24 free fermions in a polyomino of 13 squares

· A B C ·
· D E F ·
· G H I J
K L · M ·

A to M are unit squares. Spinless fermions fill the lowest 24 levels λₙ of the continuum −∇² in their union, which has hard walls. Bound each level and the total energy. Which level is sin πx sin πy?

Bounds are rounded outwards (lower ones down, upper ones up). Gaps and percentages come from the printed bounds.

With area 13, the Li–Yau bound on the sum is 2π×24²/13 ≥ 278.3. Cutting the region into rectangles, and freeing each side that isn't entirely wall, lowers every level. A rectangle's levels are π² times the sum of (half-waves/length)² along x and y:

piece | size | hard on | levels/π²
ABCDEFGHI | 3×3 | left, top | (1/6)² + (1/6)² = 1/18; (1/6)² + (1/2)² = 5/18; (1/2)² + (1/6)² = 5/18; (1/2)² + (1/2)² = 1/2; (1/6)² + (5/6)² = 13/18; (5/6)² + (1/6)² = 13/18; (1/2)² + (5/6)² = 17/18; (5/6)² + (1/2)² = 17/18; (1/6)² + (7/6)² = 25/18; (5/6)² + (5/6)² = 25/18; (7/6)² + (1/6)² = 25/18; (1/2)² + (7/6)² = 29/18; (7/6)² + (1/2)² = 29/18; (5/6)² + (7/6)² = 37/18; (7/6)² + (5/6)² = 37/18; (1/6)² + (3/2)² = 41/18; (3/2)² + (1/6)² = 41/18; (1/2)² + (3/2)² = 5/2; (3/2)² + (1/2)² = 5/2; too high: (7/6)² + (7/6)² = 49/18
J | 1×1 | right, bottom, top | (1/2)² + 1 = 5/4; too high: (3/2)² + 1 = 13/4
KL | 2×1 | left, right, bottom | (1/2)² + (1/2)² = 1/2; 1 + (1/2)² = 5/4; (1/2)² + (3/2)² = 5/2; (3/2)² + (1/2)² = 5/2; too high: 1 + (3/2)² = 13/4
M | 1×1 | left, right, bottom | 1 + (1/2)² = 5/4; too high: 1 + (3/2)² = 13/4

Hard partitions raise every level:

piece | size | levels/π²
ABCDEFGHI | 3×3 | (1/3)² + (1/3)² = 2/9; (1/3)² + (2/3)² = 5/9; (2/3)² + (1/3)² = 5/9; (2/3)² + (2/3)² = 8/9; (1/3)² + 1 = 10/9; 1 + (1/3)² = 10/9; (2/3)² + 1 = 13/9; 1 + (2/3)² = 13/9; (1/3)² + (4/3)² = 17/9; (4/3)² + (1/3)² = 17/9; 1 + 1 = 2; (2/3)² + (4/3)² = 20/9; (4/3)² + (2/3)² = 20/9; 1 + (4/3)² = 25/9; (4/3)² + 1 = 25/9; (1/3)² + (5/3)² = 26/9; (5/3)² + (1/3)² = 26/9; (2/3)² + (5/3)² = 29/9; (5/3)² + (2/3)² = 29/9; too high: (4/3)² + (4/3)² = 32/9
J, M | 1×1 | 1 + 1 = 2; too high: 1 + 2² = 5
KL | 2×1 | (1/2)² + 1 = 5/4; 1 + 1 = 2; (3/2)² + 1 = 13/4; too high: (1/2)² + 2² = 17/4

Crouzeix–Raviart levels μₙ on triangles of diameter at most h give 1/λₙ ≤ 1/μₙ + (0.1893h)² (Liu). This proves λ₂₈ ≥ 36, which lets the Lehmann–Goerisch method turn 27 piecewise polynomial Ritz functions into lower bounds. Level by level, there are four lower bounds and two upper ones:

n | ≥ cut | ≥ enclosing 5×4 box | ≥ Liu | ≥ Lehmann | ≤ Ritz | ≤ partitioned
1 | 0.54 | 1.01 | 2.11 | 2.11531 | 2.11532 | 2.20
2 | 2.74 | 2.19 | 4.95 | 4.99079 | 4.99081 | 5.49
3 | 2.74 | 2.86 | 5.26 | 5.28085 | 5.28087 | 5.49
4 | 4.93 | 4.04 | 7.48 | 7.53690 | 7.53692 | 8.78
5 | 4.93 | 4.16 | 8.86 | 8.94441 | 8.94445 | 10.97
6 | 7.12 | 5.94 | 10.44 | 10.51235 | 10.51238 | 10.97
7 | 7.12 | 6.02 | 10.79 | 10.86102 | 10.86104 | 12.34
8 | 9.32 | 6.93 | 11.86 | 11.94081 | 11.94083 | 14.26
9 | 9.32 | 7.13 | 13.41 | 13.50474 | 13.50477 | 14.26
10 | 12.33 | 8.78 | 14.62 | 14.73847 | 14.73851 | 18.65
11 | 12.33 | 9.10 | 15.40 | 15.50465 | 15.50468 | 18.65
12 | 12.33 | 10.26 | 16.75 | 16.87450 | 16.87452 | 19.74
13 | 13.70 | 10.48 | 18.50 | 18.66951 | 18.66954 | 19.74
14 | 13.70 | 11.44 | 18.58 | 18.74849 | 18.74851 | 19.74
15 | 13.70 | 11.86 | 19.60 | 19.73920 | 19.73921 | 19.74
16 | 15.90 | 12.33 | 20.88 | 21.05648 | 21.05652 | 21.94
17 | 15.90 | 13.42 | 21.27 | 21.48444 | 21.48454 | 21.94
18 | 20.28 | 14.82 | 24.53 | 24.79047 | 24.79066 | 27.42
19 | 20.28 | 15.42 | 25.34 | 25.62501 | 25.62525 | 27.42
20 | 22.48 | 15.81 | 26.71 | 27.07937 | 27.07961 | 28.52
21 | 22.48 | 16.18 | 27.59 | 27.94685 | 27.94725 | 28.52
22 | 24.67 | 16.67 | 28.03 | 28.39947 | 28.39983 | 31.81
23 | 24.67 | 17.00 | 29.48 | 29.87969 | 29.88031 | 31.81
24 | 24.67 | 18.97 | 30.57 | 30.98069 | 30.98177 | 32.08

Below, bracketing sums the cut and partitioned columns, and the finer Liu row and the last row sum theirs. The other rows are separate runs. Rows with a polynomial degree use Lehmann–Goerisch and Ritz, on meshes that are plain or graded towards the re-entrant corners. Liu's totals are compared with the last upper bound.

method | size | total ≥ | total ≤ | gap/upper | time
bracketing | 4 and 4 pieces | 318 | 453 | 30% | –
Liu, h = 0.35 | 584 edges | 363.7 | – | 13% | 90 ms
Liu, h = 0.088 | 9824 edges | 413.0 | – | 1.0% | 2.4 s
degree 2 | 169 functions | no bound, as Ritz value 27 is 37.00 | 437.0 | – | 10 ms
degree 3 | 409 functions | 412.5 | 418.6 | 1.5% | 50 ms
degree 3, graded | 919 functions | 415.1 | 417.9 | 0.67% | 0.1 s
degree 5, graded | 4101 functions | 417.2044 | 417.2081 | 0.00089% | 0.5 s

The function sin πx sin πy vanishes on every grid line, so 2π² = 19.739… is an exact level. Only the enclosure of λ₁₅ contains it, so it is that level, and simple. It has 13 nodal domains, where Courant's theorem allows 15.